Completing the square for a quadratic-plus-sextic potential in two dimensions

(a) A particle in two dimensions has H = −∇² + V with V = r⁶/2 − 2r² (ħ²/2m = 1). E₀ is its lowest energy. Bound E₀ from below by factorizing H, and from above by a trial state.
(b) As in (a), with V = 9r⁶ − 2r².

Bounds are rounded outwards (lower ones down, upper ones up). Gaps, and the percentages by which bounds miss, come from the rounded numbers as printed.

(a) The ground state has no node, so work among radial states. Here ∇²ψ = ψ″ + ψ′/r, with weight r.

For real W(r), integrating ‖ψ′ + Wψ‖² by parts gives H = A†A + U, with A = d/dr + W and U = V + div W − W², where div W = W′ + W/r (it is enough to treat ψ that vanish near r = 0). As A†A ≥ 0, E₀ ≥ inf U, and a number lies under U if the difference can be written with no negative term.

With W = ar², U = r⁶/2 − a²r⁴ − 2r² + 3ar, and inf U is largest near a = 1.04. For W = r²,
  div W = 3r and W² = r⁴
  U = r⁶/2 − r⁴ − 2r² + 3r
  U = r²(r − 4/3)²(r²/2 + 4r/3 + 5/3) + (56/27)r(r − 67/56)² + 47r/1512 ≥ 0
so E₀ ≥ 0.

With W = br³ + ar, U = (1/2 − b²)r⁶ − 2abr⁴ + (−a² + 4b − 2)r² + 2a, and inf U is largest near a = 0.336 and b = 0.608. For W = 3r³/5 + r/3,
  div W = 12r²/5 + 2/3 and W² = 9r⁶/25 + 2r⁴/5 + r²/9
  U = 7r⁶/50 − 2r⁴/5 + 13r²/45 + 2/3
  U − 2/3 = 7r⁶/50 − 2r⁴/5 + 13r²/45 = (7/50)r²(r² − 10/7)² + r²/315 ≥ 0
so E₀ ≥ 2/3 > 0.666.

Upper bound. The mean energy of any trial state is at least E₀. The state ψ = e^(−ar²/2) has ⟨rⁿ⁺²⟩/⟨rⁿ⟩ = (n + 2)/(2a), and kinetic energy a. So ⟨H⟩ = a + 3/a³ − 2/a, which has a minimum near a = 1.47, and a = 3/2 gives E₀ ≤ 3/2 + 8/9 − 4/3 = 19/18 < 1.056.

A more flexible state does better. Take ψ = (1 + 3r²/2)φ with φ = e^(−5r²/4), so that ψ′/φ = r/2 − 15r³/4. Averaging over the normalized φ², ⟨rⁿ⁺²⟩/⟨rⁿ⟩ = (n + 2)/5, so ⟨r²⟩ = 2/5, ⟨r⁴⟩ = 8/25, ⟨r⁶⟩ = 48/125, ⟨r⁸⟩ = 384/625 and ⟨r¹⁰⟩ = 768/625. Then
  norm = ⟨9r⁴/4 + 3r² + 1⟩ = 18/25 + 6/5 + 1 = 73/25
  kinetic = ⟨225r⁶/16 − 15r⁴/4 + r²/4⟩ = 27/5 − 6/5 + 1/10 = 43/10
  potential = ⟨9r¹⁰/8 + 3r⁸/2 − 4r⁶ − 6r⁴ − 2r²⟩ = 864/625 + 576/625 − 192/125 − 48/25 − 4/5 = −244/125
and E₀ ≤ (43/10 − 244/125)/(73/25) = 587/730 < 0.805.

So 0.666 ≤ E₀ ≤ 0.805, a gap of 6.1% of the zero-point energy (2.28). Numerically (uncertified) E₀ ≈ 0.7380. On the same scale the lower bounds 0.000 and 0.666 miss it by 32% and 3.2%, and the upper bounds 1.056 and 0.805 by 14% and 2.9%. In the numerical state, and for the last W, ⟨A†A⟩ makes up 3% of E₀ − 2/3 and ⟨U − 2/3⟩ the other 97%.

(b) With W = ar, U = 9r⁶ − (a² + 2)r² + 2a, and inf U is largest near a = 2.07. For W = 2r,
  div W = 4 and W² = 4r²
  U = 9r⁶ − 6r² + 4
  U − 2 = 9r⁶ − 6r² + 2 = 9r²(r² − 1/2)² + 9(r² − 11/24)² + 7/64 ≥ 0
so E₀ ≥ 2.

With W = br³ + ar, U = (9 − b²)r⁶ − 2abr⁴ + (−a² + 4b − 2)r² + 2a, and inf U is largest near a = 1.83 and b = 1.91. For W = 11r³/6 + 11r/6,
  div W = 22r²/3 + 11/3 and W² = 121r⁶/36 + 121r⁴/18 + 121r²/36
  U = 203r⁶/36 − 121r⁴/18 + 71r²/36 + 11/3
  U − 91/25 = 203r⁶/36 − 121r⁴/18 + 71r²/36 + 2/75 = (203/36)r²(r² − 3/5)² + (2/45)(r² − 13/20)² + 71/9000 ≥ 0
so E₀ ≥ 91/25 = 3.64.

Upper bound. The state ψ = e^(−ar²/2) has ⟨rⁿ⁺²⟩/⟨rⁿ⟩ = (n + 2)/(2a), and kinetic energy a. So ⟨H⟩ = a + 54/a³ − 2/a, which has a minimum near a = 3.43, and a = 3 gives E₀ ≤ 3 + 2 − 2/3 = 13/3 < 4.34.

A more flexible state does better. Take ψ = (1 + 2r²)φ with φ = e^(−5r²/2), so that ψ′/φ = −10r³ − r. Averaging over the normalized φ², ⟨rⁿ⁺²⟩/⟨rⁿ⟩ = (n + 2)/10, so ⟨r²⟩ = 1/5, ⟨r⁴⟩ = 2/25, ⟨r⁶⟩ = 6/125, ⟨r⁸⟩ = 24/625 and ⟨r¹⁰⟩ = 24/625. Then
  norm = ⟨4r⁴ + 4r² + 1⟩ = 8/25 + 4/5 + 1 = 53/25
  kinetic = ⟨100r⁶ + 20r⁴ + r²⟩ = 24/5 + 8/5 + 1/5 = 33/5
  potential = ⟨36r¹⁰ + 36r⁸ + r⁶ − 8r⁴ − 2r²⟩ = 864/625 + 864/625 + 6/125 − 16/25 − 2/5 = 1108/625
and E₀ ≤ (33/5 + 1108/625)/(53/25) = 5233/1325 < 3.95.

So 3.64 ≤ E₀ ≤ 3.95, a gap of 7.3% of the zero-point energy (4.25). Numerically (uncertified) E₀ ≈ 3.884. On the same scale the lower bounds 2.00 and 3.64 miss it by 44% and 5.7%, and the upper bounds 4.34 and 3.95 by 11% and 1.6%. In the numerical state, and for the last W, ⟨A†A⟩ makes up 7% of E₀ − 91/25 and ⟨U − 91/25⟩ the other 93%.